A sum of squares for six Majorana fermions with six couplings

The γᵢ are Hermitian, with γᵢγⱼ + γⱼγᵢ = 2δᵢⱼ, and act on 8 states, of both fermion parities. A string is a Hermitian product such as iγ₁γ₂, and squares to 1. Enclose the lowest eigenvalue E₀ of
  (a) H = 2γ₁γ₂γ₃γ₄ + γ₁γ₂γ₄γ₅ − 2γ₁γ₄γ₅γ₆ + γ₂γ₃γ₄γ₅ + γ₂γ₃γ₅γ₆ − γ₃γ₄γ₅γ₆
  (b) H = γ₁γ₂γ₃γ₄ − γ₁γ₂γ₄γ₅ + γ₁γ₄γ₅γ₆ + γ₂γ₃γ₄γ₅ − γ₂γ₃γ₅γ₆ + γ₃γ₄γ₅γ₆

Bounds are rounded outwards (lower ones down, upper ones up). Unless stated otherwise, percentages come from the rounded numbers as printed.

(a) Giving each term its own lowest eigenvalue, E₀ ≥ −8. The aim is to write the energy as a constant plus squares A†A, whose means cannot be negative. Take
  A₁ = 5γ₁γ₂γ₄γ₅ + 8γ₂γ₃γ₄γ₅ − 4γ₂γ₄ + 5γ₁γ₅ + 8γ₁γ₂γ₃γ₆ + 4γ₁γ₂γ₅γ₆
    A₁†A₁ = 210 − 80γ₃γ₄γ₅γ₆ + 80γ₁γ₂γ₃γ₄ − 160γ₁γ₄γ₅γ₆ + 40γ₁γ₂γ₄γ₅ + 80γ₂γ₃γ₅γ₆
  A₂ = 2γ₁ − 8γ₃ + 2γ₅ − 5γ₁γ₂γ₄ + 5γ₂γ₄γ₅
    A₂†A₂ = 122 + 40γ₁γ₂γ₄γ₅ + 80γ₁γ₂γ₃γ₄ + 80γ₂γ₃γ₄γ₅
Let W = A₁†A₁ + A₂†A₂, and compare it with the energy term by term:
operator | coefficient in W | in 80H
γ₁γ₂γ₃γ₄ | 80 + 80 = 160 | 160
γ₁γ₂γ₄γ₅ | 40 + 40 = 80 | 80
γ₁γ₄γ₅γ₆ | −160 | −160
γ₂γ₃γ₄γ₅ | 80 | 80
γ₂γ₃γ₅γ₆ | 80 | 80
γ₃γ₄γ₅γ₆ | −80 | −80
1 | 210 + 122 = 332 | 0
So 80H = W − 332. As ⟨W⟩ ≥ 0, E₀ ≥ −4.15.

For an upper bound, start from the uniform mixture with γ₁γ₂γ₃γ₄ = −1, γ₁γ₄γ₅γ₆ = 1. With c = cos θ and s = sin θ, U = exp(iθG/2) has U†PU = cP + i·sPG if P anticommutes with G. Apply U in turn for
  G = iγ₁γ₅, c₁ = 21/29, s₁ = −20/29
  G = iγ₁γ₃, c₂ = 4/5, s₂ = 3/5
Only products of the fixed strings have nonzero means in the starting state, so ⟨γ₁γ₂γ₃γ₄⟩ = −c₁ = −21/29, ⟨γ₁γ₂γ₄γ₅⟩ = s₁s₂ = −12/29, ⟨γ₁γ₄γ₅γ₆⟩ = c₂ = 4/5, ⟨γ₂γ₃γ₄γ₅⟩ = s₁c₂ = −16/29, ⟨γ₂γ₃γ₅γ₆⟩ = c₁c₂ = 84/145, ⟨γ₃γ₄γ₅γ₆⟩ = s₂ = 3/5. This gives ⟨H⟩ = 2·(−21/29) − 12/29 − 2·(4/5) − 16/29 + 84/145 − 3/5 = −117/29 ≤ −4.0344.

Hence −4.15 ≤ E₀ ≤ −4.0344, a gap of 2.9% of the trial energy's depth below the spectrum's mean (at 0). Numerically (uncertified) E₀ ≈ −4.0786, so the lower bound has 62% of the slack. Of the unrounded lower bound's slack in the ground state, in shares rounded to add up, the squares in turn hold 42%, 58%.

(b) Term by term, E₀ ≥ −6. Take
  A₁ = γ₁ + γ₃ + γ₂γ₃γ₄ − γ₂γ₄γ₅ + γ₄γ₅γ₆
    A₁†A₁ = 5 + 2γ₁γ₂γ₃γ₄ − 2γ₁γ₂γ₄γ₅ + 2γ₁γ₄γ₅γ₆ + 2γ₂γ₃γ₄γ₅ + 2γ₃γ₄γ₅γ₆ − 2γ₂γ₃γ₅γ₆
Let W = A₁†A₁:
operator | in W | in 2H
γ₁γ₂γ₃γ₄ | 2 | 2
γ₁γ₂γ₄γ₅ | −2 | −2
γ₁γ₄γ₅γ₆ | 2 | 2
γ₂γ₃γ₄γ₅ | 2 | 2
γ₂γ₃γ₅γ₆ | −2 | −2
γ₃γ₄γ₅γ₆ | 2 | 2
1 | 5 | 0
So 2H = W − 5. Thus E₀ ≥ −5/2 = −2.5.

For an upper bound, start from the uniform mixture with γ₁γ₂γ₃γ₄ = −1, γ₂γ₃γ₅γ₆ = 1. Apply U in turn for
  G = iγ₃γ₅, c₁ = 3/5, s₁ = 4/5
  G = iγ₂γ₄, c₂ = 3/5, s₂ = 4/5
  G = iγ₄γ₆, c₃ = 40/41, s₃ = −9/41
Then ⟨γ₁γ₂γ₃γ₄⟩ = −c₁c₃ − s₁s₂s₃ = −456/1025, ⟨γ₁γ₂γ₄γ₅⟩ = s₁c₃ − c₁s₂s₃ = 908/1025, ⟨γ₁γ₄γ₅γ₆⟩ = c₁c₂ = 9/25, ⟨γ₂γ₃γ₄γ₅⟩ = c₂s₃ = −27/205, ⟨γ₂γ₃γ₅γ₆⟩ = c₂c₃ = 24/41, ⟨γ₃γ₄γ₅γ₆⟩ = −s₂ = −4/5. This gives ⟨H⟩ = −456/1025 − 908/1025 + 9/25 − 27/205 − 24/41 − 4/5 = −102/41 ≤ −2.4878.

Hence −2.5 ≤ E₀ ≤ −2.4878, a gap of 0.49% of the trial energy's depth below the spectrum's mean (at 0). Numerically E₀ ≈ −2.4940, so the upper bound has 51% of the slack.